The 3dδ level of NeLi¹²⁺ at R = 1.5 bohr

An electron in ℝ³ has H = −½Δ − 10/r_A − 3/r_B in atomic units, with A and B fixed 1.5 apart. In ξ = (r_A+r_B)/1.5 and η = (r_B−r_A)/1.5, 3dδ has axial angular momentum m = 2, no node in ξ and no node in η. We enclose the 3dδ eigenvalue E.

Bounds are rounded outwards (lower ones down, upper ones up). Gaps and percentages come from the printed numbers, unless stated otherwise.

At R = 0 the level is the 3d state of charge 13, at −169/18. At large R, 3dδ becomes A's n = 3 parabolic state with n₁ = 0, n₂ = 0, at −50/9.

With E = −(8/9)p², 2r_Ar_B(H−E) splits into
X = −∂(ξ²−1)∂ + 4/(ξ²−1) + p²(ξ²−1) − 19.5ξ on ξ > 1 and Y = −∂(1−η²)∂ + 4/(1−η²) + p²(1−η²) − 10.5η on |η| < 1.
Let α be X's lowest eigenvalue, and β Y's lowest. Both grow with p, and they cancel at the p of 3dδ. So any p and λ with α ≥ λ ≥ −β prove E ≥ −(8/9)p², and the reverse inequalities prove the reverse.

For a lower bound take p = 2.88 and λ = −9.6, and put ν = 19.5/2p = 325/96 and x = 5.76(ξ−1). Expand in Laguerre functions, f = x e^(−x/2) Σ cₖLₖ⁽²⁾(x), whose squared norms go as the binomials C(k+2,2). X is the diagonal 11.52(k+3/2) − ν(ν−1) − 19.5, plus D†D with D = x d/dx + x/2 − 229/96, minus 11.52/(x+11.52). D†D is a sum of squares that link neighbouring k. The last term is −1 plus more squares, since f²x/(x+11.52) is the minimum of (f−d)² + xd²/11.52 over a second series d with coefficients dₖ. Dropping the squares that reach k ≥ 2 can only lower X + 9.6. It leaves a diagonal tail ≥ 21.3 and this form, exact in the proof and rounded here:
−1.696c₀² + 29.47c₁² + (1.385c₀ + 3c₁)² + (c₀ − d₀)² + 3(c₁ − d₁)² + 0.2604(d₀ − d₁)².
Gaussian elimination, here and below on the exact form, gives the pivots 1.26 (d₀), 0.430 (c₀), 3.11 (d₁), 1.01 (c₁). Each negative one counts an eigenvalue under λ, and with no negative pivot, α ≥ −9.6.

On series Σ (2l+1)uₗPₗ⁽²⁾(η) of associated Legendre functions, Y − 9.6 has the form Σ C(l+2,4)[(2l+1)(l²+l−20.1)uₗ² + 10.5(l+3)(uₗ−uₗ₊₁)² + 8.2944(l+3)(l+4)(uₗ−uₗ₊₂)²/(2l+3)]. Dropping the squares that reach l ≥ 8 leaves a tail ≥ 51.9 and this symmetric 6×6 band matrix:
l | diagonal | to l+1 | to l+2 | pivot
2 | 17.55 | −52.5 | −35.55 | 17.5
3 | 277.5 | −315 | −193.5 | 120
4 | 2073 | −1103 | −633.4 | 527
5 | 9655 | −2940 | −1608 | 3337
6 | 30117 | −6615 | – | 21628
7 | 76074 | – | – | 71503
With no negative pivot, β ≥ 9.6 and E ≥ −(8/9)(2.88)² ≥ −7.38.

For an upper bound keep every square, but set the coefficients with k ≥ 2 or l ≥ 8 to zero, which can only raise α and β. At p = 2.86, λ = −9.7 and ν = 75/22, X + 9.7 gives
−1.853c₀² + 28.76c₁² + (1.409c₀ + 3c₁)² + 3(0.4091c₁)² + (c₀ − d₀)² + 3(c₁ − d₁)² + 0.2622(d₀ − d₁)² + 1.049d₁²,
which is about −0.88 at (d₀, c₀, d₁, c₁) = (5, 7, 0, −1), so α < −9.7. Y − 9.7 gives Σ C(l+2,4)[(2l+1)(l²+l−20.2)uₗ² + 10.5(l+3)(uₗ−uₗ₊₁)² + 8.1796(l+3)(l+4)(uₗ−uₗ₊₂)²/(2l+3)], which is about −4331 at (u₂, u₃, u₄, u₅, u₆, u₇) = (100, 28, 7, 1, 0, 0). So β < 9.7 and E < −7.27.

Keeping N Laguerre and L Legendre terms, and tuning p, gives these bounds on E. The spreads are the distances between the two bounds on α, and on β, at the true p.
N | L | α spread | β spread | lower | upper | gap/(−E) | time
0 | 0 | – | – | −18.6 | none | – | 7 ms
2 | 2 | 0.006 | 10 | −13.8 | −6.9 | 94% | 7 ms
2 | 4 | 0.006 | 0.7 | −7.63 | −7.32 | 4.2% | 6 ms
2 | 6 | 0.006 | 0.004 | −7.3404 | −7.3370 | 0.046% | 7 ms
3 | 8 | 2×10⁻⁵ | 7×10⁻⁶ | −7.3375517 | −7.3375430 | 0.00012% | 6 ms
4 | 10 | 3×10⁻⁷ | 4×10⁻⁹ | −7.337544720 | −7.337544621 | 1.3×10⁻⁶% | 7 ms
The first row, with no squares, solves 6p + 9.75/p − 95.0625/p² = 25. With long cuts but one whole group of squares omitted, the bound is −11.0 without p²(1−η²) (50% too low), −10.1 without 10.5(1−η) (38% too low), −7.83 without D†D (6.7% too low) and −7.420 without the differences of the dₖ (1.1% too low).

Uncertified, the eigenfunctions of X and Y for 3dδ have ⟨ξ⟩ = 1.637, ⟨ξ²⟩ = 2.808, ⟨η⟩ = 0.493 and ⟨η²⟩ = 0.322. So ⟨1/r_A⟩ = (4/3)(1.637 + 0.493)/(2.808 − 0.322) = 1.14, ⟨1/r_B⟩ = (4/3)(1.637 − 0.493)/(2.808 − 0.322) = 0.614. Their unrounded values give ⟨−½Δ⟩ = 5.93 and, by the virial theorem, dE/dR = 0.94.

Stretching NeLi¹²⁺ in 3dδ, cuts that reach a gap of 0.01% before rounding give:
R | p | N | L | E
0.8 | 1.6 | 3 | 5 | [−8.2365, −8.2360]
1.5 | 2.9 | 3 | 7 | [−7.3377, −7.3375]
2.5 | 4.6 | 3 | 8 | [−6.7025, −6.7019]
4 | 7.1 | 3 | 10 | [−6.2918, −6.2911]
6 | 10 | 2 | 13 | [−6.0515, −6.0510]
12 | 20 | 2 | 18 | [−5.8052, −5.8049]